Spectral gap of a quantum graph with twelve vertices and 16 wires

The wires are AB, AC, AJ, BE, BI, CD, CE, CH, DF, DK, EF, EG, FH, GH, GI, IL of length 1. The Hamiltonian is −d²/dx², with ψ continuous and outgoing slopes that add up to zero at each vertex, so λ₁ = 0. Bound the gap λ₂. Which wire's length matters most?

Bounds are rounded outwards (lower ones down, upper ones up). Percentages and ratios come from the printed bounds.

Cutting AJ, DK or IL disconnects the graph, so rearrangement compares it only with an interval of the same length 16 (Nicaise): λ₂ ≥ π²/256 ≥ 0.0385.

From above, take ψ linear on each wire, with A = 2, B = 5, C = −3, D = −9, E = 0, F = −5, G = 3, H = −2, I = 9, J = 3, K = −12, L = 12.

wire | ℓ | ∫ψ′² | ∫ψ | ∫ψ²
AB | 1 | 9 | 7/2 | 13
AC | 1 | 25 | −1/2 | 7/3
AJ | 1 | 1 | 5/2 | 19/3
BE | 1 | 25 | 5/2 | 25/3
BI | 1 | 16 | 7 | 151/3
CD | 1 | 36 | −6 | 39
CE | 1 | 9 | −3/2 | 3
CH | 1 | 1 | −5/2 | 19/3
DF | 1 | 16 | −7 | 151/3
DK | 1 | 9 | −21/2 | 111
EF | 1 | 25 | −5/2 | 25/3
EG | 1 | 9 | 3/2 | 3
FH | 1 | 9 | −7/2 | 13
GH | 1 | 25 | 1/2 | 7/3
GI | 1 | 36 | 6 | 39
IL | 1 | 9 | 21/2 | 111
all | 16 | 260 | 0 | 1400/3

Its mean is zero, so λ₂ ≤ 260/(1400/3) = 39/70 ≤ 0.5572.

On all such functions, ∫ψ′² − 0.54∫ψ² has the diagonal (2.46, 2.46, 3.28, 2.46, 3.28, 2.46, 2.46, 2.46, 2.46, 0.82, 0.82, 0.82) and the off-diagonals −1.09 for ℓ = 1. Of its pivots 2.46, 1.98, 2.68, 2.02, 1.84, 0.824, 0.995, −13.5, 2.38, 0.367, 0.286, 0.050, one is negative, so these functions' gap exceeds 0.54. The rest of a general ψ vanishes at the vertices, adds its energy without a cross term, and costs at least π². By Cauchy–Schwarz, 1/λ₂ ≤ 1/0.54 + 1/π², so λ₂ ≥ 0.5119. Dividing the wires into equal elements, the same two arguments give:

length | nodes | lower | upper | width/upper | time
1 | 12 | 0.526 | 0.557 | 5.6% | 2 ms
1/2 | 28 | 0.5311 | 0.5385 | 1.4% | 2 ms
1/4 | 60 | 0.5321 | 0.5340 | 0.36% | 4 ms
1/8 | 124 | 0.53242 | 0.53288 | 0.086% | 10 ms

On a wire of length ℓ, a solution of energy k² is fixed by its end values, which allows an exact count. The number of levels below k² is Σ⌊kℓ/π⌋ plus the number of negative Gaussian pivots of the vertex matrix with diagonal Σ cot kℓ and off-diagonals −1/sin kℓ.

Here every kℓ is below π, so only the pivots count.

k | pivots, A to L | count
0.72972 | 3.35, 2.68, 3.63, 2.73, 2.45, 1.02, 1.07, −28.5, 3.17, 0.477, 0.358, 5.4×10⁻⁵ | 1
0.72973 | 3.35, 2.68, 3.63, 2.73, 2.45, 1.02, 1.07, −28.5, 3.17, 0.477, 0.358, −1.7×10⁻⁵ | 2

The count alone gives 0.532491 ≤ λ₂ ≤ 0.532506, and its lower bound is 14 times the first one.

Shortening a wire cannot lower λ₂. Here each in turn loses a length of 1/2.

wire | trial ψ at its vertices | new λ₂ ≥ | new λ₂ ≤ | change of midpoint
CD | −3, −9 | 0.59150 | 0.59151 | +11%
GI | 3, 9 | 0.59253 | 0.59254 | +11%
AC | 2, −3 | 0.55763 | 0.55764 | +4.7%
BE | 5, 0 | 0.56481 | 0.56482 | +6.1%
EF | 0, −5 | 0.56691 | 0.56692 | +6.5%
GH | 3, −2 | 0.56584 | 0.56585 | +6.3%
BI | 5, 9 | 0.57422 | 0.57423 | +7.8%
DF | −9, −5 | 0.57919 | 0.57920 | +8.8%
AB | 2, 5 | 0.54858 | 0.54859 | +3.0%
CE | −3, 0 | 0.54478 | 0.54479 | +2.3%
DK | −9, −12 | 0.59391 | 0.59392 | +12%
EG | 0, 3 | 0.54389 | 0.54390 | +2.1%
FH | −5, −2 | 0.54923 | 0.54924 | +3.1%
IL | 9, 12 | 0.58839 | 0.58840 | +10%
AJ | 2, 3 | 0.53501 | 0.53502 | +0.47%
CH | −3, −2 | 0.53711 | 0.53712 | +0.87%

Among these, the largest rise is 12%, for DK.